Sharing out the kinetic energy in H₆⁵⁺ as a piece of the face-centred cubic lattice

Nuclei 1–6, each of charge 1, are fixed at (0,0,1), (1,0,0), (1,1,1), (2,0,1), (2,1,0) and (3,1,1), in units of 1/√2. An electron in ℝ³, at distances r₁, …, r₆ from them, has H = −½Δ − 1/r₁ − … − 1/r₆ in atomic units. How well do fragments of fewer than 6 nuclei bound its ground energy E from below?

Bounds are rounded outwards (lower ones down, upper ones up). Gaps, and the percentages of them closed, come from the printed bounds.

The point group C₂ makes the sites within {1,6}, {2,5} and {3,4} equivalent. The distances are
site | to 1 | to 2 | to 3 | to 4 | to 5 | to 6
1 | 0 | 1 | 1 | 1.41 | 1.73 | 2.24
2 | 1 | 0 | 1 | 1 | 1 | 1.73
3 | 1 | 1 | 0 | 1 | 1 | 1.41

If H is an average of Hamiltonians with charges on fewer sites, E is at least the average of their ground energies, since H's ground state is a trial state for each of these fragments. If each fragment's weight is shared among its images under C₂, it's enough to match the total charges 2 on {1,6}, 2 on {2,5} and 2 on {3,4}. Single atoms do best with charge 6 each and the weights 1/3, 1/3 and 1/3, which gives E ≥ −18. For more sites, a search with linear programs picks weights, and charges in steps of 0.5. Beyond pairs it skips some sets of sites, favouring the most spread out. Pairs are certified in spheroidal coordinates, larger fragments by Birman–Schwinger.

With nearest-neighbour pairs:
−½Δ − 3/r₁ − 3/r₃ (sites 1 apart) ≥ −8.199, weight 2/3
−½Δ − 3/r₂ − 3/r₅ (sites 1 apart) ≥ −8.199, weight 1/3
The charges add up: (2/3)(3) = 2 on {1,6}; (1/3)(6) = 2 on {2,5}; (2/3)(3) = 2 on {3,4}. So E ≥ −(2/3)(8.199) − (1/3)(8.199) ≥ −8.199.

With all pairs:
−½Δ − 3/r₁ − 3/r₅ (sites 1.73 apart) ≥ −6.425, weight 2/3
−½Δ − 3/r₃ − 3/r₄ (sites 1 apart) ≥ −8.199, weight 1/3
The charges add up: (2/3)(3) = 2 on {1,6}; (2/3)(3) = 2 on {2,5}; (1/3)(6) = 2 on {3,4}. So E ≥ −(2/3)(6.425) − (1/3)(8.199) ≥ −7.017.

With triples:
−½Δ − 2/r₁ − 1.5/r₄ − 2/r₅ (sites 1.41, 1.73, 1 apart) ≥ −5.049, weight 4/9
−½Δ − 2.5/r₁ − 2/r₄ − 2/r₅ ≥ −6.308, weight 4/9
−½Δ − 2/r₂ − 2/r₃ − 2/r₄ (sites 1, 1, 1 apart) ≥ −6.873, weight 1/9
The charges add up: (4/9)(2) + (4/9)(2.5) = 2 on {1,6}; (4/9)(2) + (4/9)(2) + (1/9)(2) = 2 on {2,5}; (4/9)(1.5) + (4/9)(2) + (1/9)(4) = 2 on {3,4}. So E ≥ −(4/9)(5.049) − (4/9)(6.308) − (1/9)(6.873) ≥ −5.812.

With quadruples:
−½Δ − 1.5/r₁ − 1.5/r₂ − 1.5/r₅ − 1.5/r₆ (sites 1, 1.73, 2.24, 1, 1.73, 1 apart) ≥ −5.238, weight 1/5
−½Δ − 1.5/r₁ − 1/r₃ − 1.5/r₄ − 1.5/r₅ (sites 1, 1.41, 1.73, 1, 1, 1 apart) ≥ −5.114, weight 2/5
−½Δ − 2/r₁ − 1/r₃ − 1.5/r₄ − 2/r₅ ≥ −6.288, weight 2/5
The charges add up: (1/5)(3) + (2/5)(1.5) + (2/5)(2) = 2 on {1,6}; (1/5)(3) + (2/5)(1.5) + (2/5)(2) = 2 on {2,5}; (2/5)(2.5) + (2/5)(2.5) = 2 on {3,4}. So E ≥ −(1/5)(5.238) − (2/5)(5.114) − (2/5)(6.288) ≥ −5.609.

All 6 nuclei together, with 10 Sturmian shells each, give −5.3827 ≤ E ≤ −5.3779 in 2.7 s. Gaps are measured from −5.3779.
fragments | site sets tried | lower | gap/(−E) | previous gap closed | added time
atoms | 3 | −18 | 235% | – | –
nearest-neighbour pairs | 5 | −8.199 | 52% | 78% | 60 ms
all pairs | 8 | −7.017 | 30% | 42% | 0.1 s
triples | 8 | −5.812 | 8.1% | 74% | 7.8 s
quadruples | 8 | −5.609 | 4.3% | 47% | 20 s

By weight, the chosen pairs are 1.49 apart, against 1.23 over all 15 pairs. Searching again without one pair and its equivalents takes −7.017 to −7.387 for {1,5} and −7.202 for {3,4}. The pair bound lets each fragment choose its own state, with these uncertified moments:
state | ⟨−½Δ⟩ | ⟨1/r⟩ at 1,6 | ⟨1/r⟩ at 2,5 | ⟨1/r⟩ at 3,4
{1,5}, charges 3, 3 | 4.00 | 1.74 | 1.74 | –
{3,4}, charges 3, 3 | 4.27 | – | – | 2.08
all 6 | 1.6 | 0.887 | 1.27 | 1.34
On average they pay 4.09 of kinetic energy for 11.1 of attraction, where the real state pays 1.6 for 7.0.

The nuclei repel by at least 13.01, so the −8.199 from nearest-neighbour pairs, unlike the atoms' bound, puts this geometry above −0.5, the energy of hydrogen and 5 distant bare nuclei.